Tangent bounds for a 2D quantum dot with 18 electrons (9 up, 9 down) at coupling 2

In the 2D continuum and in oscillator units, 18 electrons (9 up, 9 down) have H = Σ (pᵢ² + rᵢ²)/2 + Σ 2/rᵢⱼ, with 153 pairs. Bound the lowest energy E.

Final and intermediate bounds are rounded outwards (lower ones down, upper ones up), with their coefficients rounded in the safe direction. Gaps come from the printed bounds.

1. No repulsion. The shells hold 1, 2, 3, 3 up and 1, 2, 3, 3 down, with 34 quanta in all, so E ≥ 34 + 18 = 52.

2. One tangent. 1/r is convex in r², so 1/r ≥ 3/(2d) − r²/(2d³) for any d > 0, which leaves a solvable oscillator. The sum of rᵢⱼ² is the particle number times the sum of squared distances from the centre of mass, so only the relative modes soften, to a frequency Ω. Here Ω² = 1 − 36/d³ and the constant is 459/d. Filling shells, the relative modes give at least 51Ω. At and near the optimized d:
d = 3.6: Ω = √(1 − 36/3.6³) ≥ 0.4779 and E ≥ 1 + 51·0.4779 + 459/3.6 ≥ 152.87
d = 4.5: Ω = √(1 − 36/4.5³) ≥ 0.7777 and E ≥ 1 + 51·0.7777 + 459/4.5 ≥ 142.66

3. A determinant. Fill the unit oscillator's orbitals, labelled by right and left circular quanta: (0,0) (1,0) (0,1) (2,0) (1,1) (0,2) (3,0) (2,1) (0,3) for both spins. The pair distribution follows from the form factors ⟨a|e^(ik·r)|b⟩, quoted without e^(−x/2), where x = k²/2. Each mode contributes the Laguerre polynomial Lₙ(y) on the diagonal, and the squared modulus (m!/n!)y^(n−m)[Lₘ^(n−m)(y)]² between m < n quanta, with y = x/2.
The diagonal form factors sum to 18 − 17x + 15x²/4 − 5x³/24, whose square is 324 − 612x + 424x² − 135x³ + 1015x⁴/48 − 25x⁵/16 + 25x⁶/576.
Exchange removes the sum of all squared moduli, 9 + 27x²/4 − 2x³ + 151x⁴/192 − 19x⁵/192 + 25x⁶/2304 (each spin).
Halving the rest, Σ⟨e^(ik·rᵢⱼ)⟩ = (153 − 306x + 821x²/4 − 131x³/2 + 1879x⁴/192 − 131x⁵/192 + 25x⁶/2304)e^(−x). By Fourier transformation, xʲe^(−x) adds to ⟨rˢ⟩ the Gaussian's value times (−s/2)(1 − s/2)…(j − 1 − s/2).
In Σ⟨1/rᵢⱼ⟩ the powers of x count as 1, 1/2, 3/4, 15/8, … times √(π/2), which gives (153 − 153 + 2463/16 − 1965/16 + 65765/1024 − 41265/2048 + 28875/16384)·√(π/2) ≤ 96.458.
No particle can lose a quantum, so the centre of mass is in its ground state, and the relative motion has the oscillator energy 34 + 17 = 51, half of it kinetic.

4. The upper bound. Stretching only the relative coordinates by t gives ⟨H⟩ ≤ 1 + 51/(2t²) + 51t²/2 + 192.92/t. At t = 1.64, E ≤ 196.70.

Result: 152.87 ≤ E ≤ 196.70. The gap is 30.3% of the trial energy's rise above step 1, 144.7. The trial state's pairs have an rms distance of 1.64·√(18·51/153) ≈ 4.02 and a mean 1/r of 0.384, where step 2's tangent at d = 3.6 credits them with 0.243.

The single tangent and the same determinant at other couplings, with gaps relative to the upper bound's rise above 52:
Coupling 0.4: 75.614 ≤ 1 + 51·√(1 − 7.2/2.7³) + 91.8/2.7 ≤ E ≤ 1 + (51/2)(1.17² + 1/1.17²) + 38.5832/1.17 ≤ 87.513, a gap of 33.5%
Coupling 1.2: 116.83 ≤ 1 + 51·√(1 − 21.6/3.2³) + 275.4/3.2 ≤ E ≤ 1 + (51/2)(1.44² + 1/1.44²) + 115.7496/1.44 ≤ 146.56, a gap of 31.4%
Coupling 3: 193.28 ≤ 1 + 51·√(1 − 54/4³) + 688.5/4 ≤ E ≤ 1 + (51/2)(1.84² + 1/1.84²) + 289.374/1.84 ≤ 252.14, a gap of 29.4%
Coupling 5: 264.45 ≤ 1 + 51·√(1 − 90/4.6³) + 1147.5/4.6 ≤ E ≤ 1 + (51/2)(2.15² + 1/2.15²) + 482.29/2.15 ≤ 348.72, a gap of 28.4%
Coupling 10: 412.1 ≤ 1 + 51·√(1 − 180/5.7³) + 2295/5.7 ≤ E ≤ 1 + (51/2)(2.7² + 1/2.7²) + 964.58/2.7 ≤ 547.7, a gap of 27.4%

Second case. 18 electrons (9 up, 9 down) have H = Σ (pᵢ² + rᵢ²)/2 + Σ 1/(4rᵢⱼ), with 153 pairs.

1. No repulsion. As in the last case.

2. One tangent. Here Ω² = 1 − 4.5/d³ and the constant is 57.375/d. Filling shells, the relative modes give at least 51Ω. At and near the optimized d:
d = 2.4: Ω = √(1 − 4.5/2.4³) ≥ 0.8212 and E ≥ 1 + 51·0.8212 + 57.375/2.4 ≥ 66.787
d = 2.63: Ω = √(1 − 4.5/2.63³) ≥ 0.8675 and E ≥ 1 + 51·0.8675 + 57.375/2.63 ≥ 67.058
d = 3.3: Ω = √(1 − 4.5/3.3³) ≥ 0.9352 and E ≥ 1 + 51·0.9352 + 57.375/3.3 ≥ 66.081

3. A determinant. As in the last case.

4. The upper bound. Stretching only the relative coordinates by t gives ⟨H⟩ ≤ 1 + 51/(2t²) + 51t²/2 + 24.115/t. At t = 1.11, E ≤ 74.841.

Result: 67.058 ≤ E ≤ 74.841. The gap is 34.1% of the trial energy's rise above step 1, 22.841. The trial state's pairs have an rms distance of 1.11·√(18·51/153) ≈ 2.72 and a mean 1/r of 0.568, where step 2's tangent at d = 2.63 credits them with 0.367.

The single tangent and the same determinant at other couplings, with gaps relative to the upper bound's rise above 52:
Coupling 0.05: 55.0994 ≤ 1 + 51·√(1 − 0.9/2.5³) + 11.475/2.5 ≤ E ≤ 1 + (51/2)(1.023² + 1/1.023²) + 4.8229/1.023 ≤ 56.7673, a gap of 35.0%
Coupling 0.15: 61.163 ≤ 1 + 51·√(1 − 2.7/2.56³) + 34.425/2.56 ≤ E ≤ 1 + (51/2)(1.07² + 1/1.07²) + 14.4687/1.07 ≤ 65.990, a gap of 34.5%
Coupling 0.375: 74.215 ≤ 1 + 51·√(1 − 6.75/2.7³) + 86.0625/2.7 ≤ E ≤ 1 + (51/2)(1.16² + 1/1.16²) + 36.17175/1.16 ≤ 85.446, a gap of 33.6%
Coupling 0.625: 87.89 ≤ 1 + 51·√(1 − 11.25/2.9³) + 143.4375/2.9 ≤ E ≤ 1 + (51/2)(1.26² + 1/1.26²) + 60.28625/1.26 ≤ 105.40, a gap of 32.8%
Coupling 1.25: 119.19 ≤ 1 + 51·√(1 − 22.5/3.2³) + 286.875/3.2 ≤ E ≤ 1 + (51/2)(1.45² + 1/1.45²) + 120.5725/1.45 ≤ 149.90, a gap of 31.4%